The monomer–dimer gas on a three-dimensional net with coordination 3 and 6

The infinite net has sites A, B and C in each cell (r₁,r₂,r₃). The bonds are A–B, A–B(0,1,0), A–C(0,0,−1), B–B(0,0,1), B–C, B–C(−1,0,0) and their translates, where a bare letter means cell 0. Dimers cover bonds, no two sharing a site, with activity z = 1. Bound the pressure p = lim (ln Z)/N per site.

Bounds are rounded outwards (lower ones down, upper ones up). Gaps and percentages come from the printed numbers.

By Heilmann–Lieb the matching polynomial's roots are real, with squares x ≤ 4(6 − 1) = 20. So p is the mean of g(x) = ½ ln(1 + x), whose derivatives alternate in sign. By Godsil, ⟨xᵏ⟩ counts closed walks of length 2k on the tree of self-avoiding paths.

From A or C, the paths of 1, 2, … steps number 3, 12, 42, 124, 404, and the closed walks of 2, 4, … steps 3, 3² + 2×5 + 2 = 21, 3³ + 2×3×12 + 2×5² + 2² + 42 = 195, then 2041 and 22759.
From B, the paths of 1, 2, … steps number 6, 18, 54, 182, 578, and the closed walks of 2, 4, … steps 6, 6² + 4×2 + 2×5 = 54, 6³ + 2×6×18 + 4×2² + 2×5² + 54 = 552, then 6038 and 68904.
With one ring of 4 bonds per cell, the mean first departs from that on the tree of all non-reversing paths at k = 4: 3376 − 8×1/3 = 10120/3.

For k = 0, 1, …, the moments mₖ = ⟨xᵏ⟩ begin 1, 4, 32, 314, 10120/3, 114422/3, 445794, 16003622/3. The means of (20 − x)xᵏ begin 16, 48, 326, 8720/3, 29326, 951058/3.

A Gauss, Radau or Lobatto rule replaces the spectrum by a few weighted nodes with the same moments up to order K, fixing none, one or both ends of x's range as nodes. The others are the roots of a polynomial that is orthogonal under the weight which vanishes at those ends. The rule integrates a Hermite interpolant of g, whose remainder has one sign, so rules with a node at 0 give lower bounds and the others upper bounds.
K = 1: Lobatto gives (4/5) g(0) + (1/5) g(20), so p ≥ 0.304.
   Gauss gives g(4), so p ≤ 0.805.
K = 2: Radau gives (1/2) g(0) + (1/2) g(8), so p ≥ 0.549.
   Radau gives (16/17) g(3) + (1/17) g(20) ≈ 0.652 + 0.090, so p ≤ 0.742.
K = 3: Lobatto gives (364/815) g(0) + 0.5351 g(163/24) + (29/1585) g(20) ≈ 0 + 0.549 + 0.028, so p ≥ 0.577.
   Gauss, from the roots of 8x² − 93x + 116, gives 0.7064 g((93 − √4937)/16) + 0.293635 g((93 + √4937)/16) ≈ 0.3123 + 0.3548, so p ≤ 0.668.
K = 4: Radau, from the roots of 174x² − 2584x + 7013, gives 0.32012 g(0) + 0.47605 g(3.574) + 0.20383 g(11.28) ≈ 0 + 0.3619 + 0.2556, so p ≥ 0.617.
   Radau, from the roots of 2184x² − 23144x + 24933, gives 0.6658 g(1.217) + 0.32906 g(9.380) + 0.0051532 g(20) ≈ 0.265 + 0.385 + 0.008, so p ≤ 0.658.
K = 5: Lobatto, from the roots of 74799x² − 1035168x + 2501021, gives 0.2941 g(0) + 0.4712 g(3.119) + 0.2331 g(10.72) + 0.001560 g(20) ≈ 0 + 0.3335 + 0.2869 + 0.0024, so p ≥ 0.622.
   Gauss, from the roots of 6735x³ − 125232x² + 564557x − 365594, gives 0.5411 g(0.7754) + 0.3124 g(5.848) + 0.1465 g(11.97) ≈ 0.155 + 0.301 + 0.188, so p ≤ 0.644.
K = 6: Radau, from the roots of 548391x³ − 12014370x² + 72959037x − 103020661, gives 0.22762 g(0) + 0.42613 g(2.025) + 0.23512 g(7.481) + 0.11113 g(12.40) ≈ 0 + 0.236 + 0.251 + 0.144, so p ≥ 0.631.
   Radau, from the roots of 22069119x³ − 387545400x² + 1608184773x − 937540079, gives 0.5135 g(0.6947) + 0.3166 g(5.277) + 0.1695 g(11.59) + 0.0004444 g(20) ≈ 0.135 + 0.291 + 0.215 + 0.001, so p ≤ 0.642.

Gaps are relative to the last row's midpoint, p ≈ 0.636, and some odd K are skipped.
K | p ≥ | p ≤ | gap/p
6 | 0.631 | 0.642 | 1.7%
7 | 0.6325 | 0.6380 | 0.86%
8 | 0.6346 | 0.6375 | 0.46%
10 | 0.63553 | 0.63633 | 0.13%
12 | 0.63575 | 0.63600 | 0.039%
14 | 0.635824 | 0.635895 | 0.011%
These rules and 14 exact moments took 2 s. The Mayer series begins 2 − 8 + 157/3 − 1265/3 ≈ −375.3, with growing terms. At K = 8, knowing only x ≤ 40 gives p ≤ 0.6378, and having no ceiling p ≤ 0.6380, which multiply the gap by 1.1 and 1.2.

The covered share of the sites is ρ = ⟨zx/(1 + zx)⟩. Its derivatives in x alternate too, and the rules without the top node are Padé approximants. These are the first few.
ρ ≤ 4z/(1 + 4z) = 0.8000
ρ ≥ 4z/(1 + 8z) ≥ 0.4444
ρ ≤ (32z + 116z²)/(8 + 93z + 116z²) ≤ 0.6821
ρ ≥ (696z + 4768z²)/(174 + 2584z + 7013z²) ≥ 0.5592
ρ ≤ (26940z + 285408z² + 365594z³)/(6735 + 125232z + 564557z² + 365594z³) ≤ 0.6383
K = 14 gives 0.61288 ≤ ρ ≤ 0.61344. The Bethe approximation, which ignores rings, gives p ≈ 0.63553, and that lies 0.046% of p below the lower bound.